The transverse-field Ising model on a ring of 9, at Γ = 3

With Pauli matrices on 9 sites, H = C − Γ Σ Xᵢ and C = Σ J ZᵢZⱼ over 9 bonds:
J = −1 on 1–2, 1–9, 2–3, 3–4, 4–5, 5–6, 6–7, 7–8, 8–9
Bound the lowest energy E₀.

Bounds are rounded outwards (lower ones down, upper ones up), and the values g(b) are rounded down before they are summed. Errors come from the printed bounds.

C is least, −9, in 2 configurations, such as all up. So −9 − 9×3 = −36 ≤ E₀ ≤ −27, the energy with every X = 1. Give each site half of its bonds' energy, of size at most ½Σ|J|. Xᵢ anticommutes with that, so E₀ ≥ −9×√(3² + 1²) ≥ −28.461.

No off-diagonal element is positive, so E₀ ≥ min Hψ/ψ over configurations, for any ψ > 0 (Barta). Take ψ = r^(C/2) with r = 0.846. If flipping site i raises C by 2bᵢ, then Hψ/ψ = Σ g(bᵢ) with g(b) = −b/2 − 3×0.846ᵇ, which is at least −3.148 at b = 2, −3 at 0, −3.192 at −2. The worst configuration at each value of C:
C | configurations | down spins of the worst | Hψ/ψ
−9 | 2 | {} | 9g(2) ≥ −28.332
−5 | 72 | {1} | 6g(2) + 2g(0) + g(−2) ≥ −28.08
−1 | 252 | {1,3} | 4g(2) + 2g(0) + 3g(−2) ≥ −28.168
3 | 168 | {1,3,5} | 2g(2) + 2g(0) + 5g(−2) ≥ −28.256
7 | 18 | {1,3,5,7} | 2g(0) + 7g(−2) ≥ −28.344
So Barta's bound is E₀ ≥ −28.344.

The eigenvector certifies −27.75539 ≤ E₀ ≤ −27.75538. It has mean X ≈ 0.97, and weight ≈ 0.018 on the 2 minima of C. Optimized Barta and Rayleigh bounds, with sizes counted after symmetry, and errors from that upper end relative to the 0.75538 that it gains below −27:
  log ψ ∝ C (1 parameter): −28.332 (76%) and −27.7500 (0.71%)
  + ZᵢZⱼ at distance 2 (2 parameters): −27.875 (16%) and −27.75522 (0.021%)
  + all ZᵢZⱼ (4 parameters): −27.768 (1.7%) and −27.75538 (<0.01%)
Minimizing ⟨H⟩ subject only to ⟨O†O⟩ ≥ 0 needs no enumeration. It gives −27.767 (1.5%; 13 moments) with O spanned by 1 and single Paulis, −27.767 (1.5%; 20 moments) with bond ZZ too and −27.75544 (<0.01%; 82 moments) with all bond strings.

The two simple lower bounds at other fields, each retuned:
Γ | anticommutation ≥ | r | Barta ≥ | E₀ ≤
0.25 | −9.28 | 0.34 | −9.27 | −9.14
1 | −12.73 | 0.631 | −12.59 | −11.51
10 | −90.45 | 0.951 | −90.40 | −90.22